20 electrons in a three-dimensional parabolic dot

N = 20 electrons have H = Σ½(pᵢ² + rᵢ²) + ΣV(rᵢⱼ) on ℝ³, in oscillator units, with V = 1/r for each of 190 pair distances r. This is Hooke's atom with ω = 1 in atomic units. E is the ground-state energy.

Bounds are rounded outwards (lower ones down, upper ones up), and the constants in the Onsager bound in the safe direction. Gaps come from the printed numbers.

Filling shells gives 2 × 1.5 + 6 × 2.5 + 12 × 3.5 = 60 for V = 0, of which 58.5 is internal. Keeping fractions x of the internal kinetic energy and y of the trap leaves 58.5√(xy).

Tangent: convexity in r² gives 1/r ≥ 3/(2 × 3.15) − r²/(2 × 3.15³). Over 190 pairs that uses 20 × 1/3.15³ = 0.63988 of the trap, so E ≥ 1.5 + 58.5√0.36012 + 285/3.15, at least 127.08.

Pairs: give them 0.2 of the kinetic energy and 0.71 of the trap, as 0.4p²/20 + 0.71r²/40 + 1/r each. Its levels are certified to be at least 0.5260 if even and 0.5304 if odd, and the Young diagram [2¹⁰] allows the most even pairs, (190 − 80)/2 = 55. So E ≥ 1.5 + 58.5√(0.8 × 0.29) + 55 × 0.5260 + 135 × 0.5304 ≥ 130.21. Giving them everything, as Hall and Post do, yields 127.21.

Onsager: centre a countercharge 20 on the centre of mass, ρ = 0, filling a ball of radius 3.1. Its potential is at least 30(1 − ρ²/28.83)/3.1, and its self-energy is 240/3.1. Spreading each electron in a ball of radius 3.1/∛20 costs at most 0.9∛20/3.1. As field energy is positive, ΣV + 0.67135 × ½Σρᵢ² ≥ 1 × (116.129 − 15.762) up to rounding, so E ≥ 1.5 + 58.5√0.32865 + 100.367, at least 135.40.

From above, take the closed-shell determinant at internal frequency Ω. By relative quanta q, with 1/r in units of √(Ω/2π):
q | pairs | ⟨1/r⟩ | product
0 | 185/8 | 2 | 46.250
1 | 90 | 4/3 | 120.000
2 | 105/4 | 7/6 | 30.625
3 | 45 | 1 | 45.000
4 | 45/8 | 11/12 | 5.156
The sum is 247.031, so the energy is 1.5 + 29.25(Ω + 1/Ω) + 98.551√Ω, and Ω = 0.55 gives E ≤ 143.86.

Relative to the shift 143.86 − 60, the gaps are 20% for the tangent, 16% for pairs and 10% for Onsager, so 135.40 ≤ E ≤ 143.86.

For other N:
N | free | tangent point | tangent bound | radius | Onsager | Ω | upper
10 | 25 | 2.7 | 42.98 | 2.7 | 44.13 | 0.65 | 47.67
19 | 56.5 | 3.15 | 117.36 | 3.1 | 124.68 | 0.56 | 132.65
21 | 64.5 | 3.2 | 137.69 | 3.15 | 147.03 | 0.55 | 156.08
40 | 150 | 3.8 | 386.70 | 3.75 | 425.64 | 0.47 | 445.31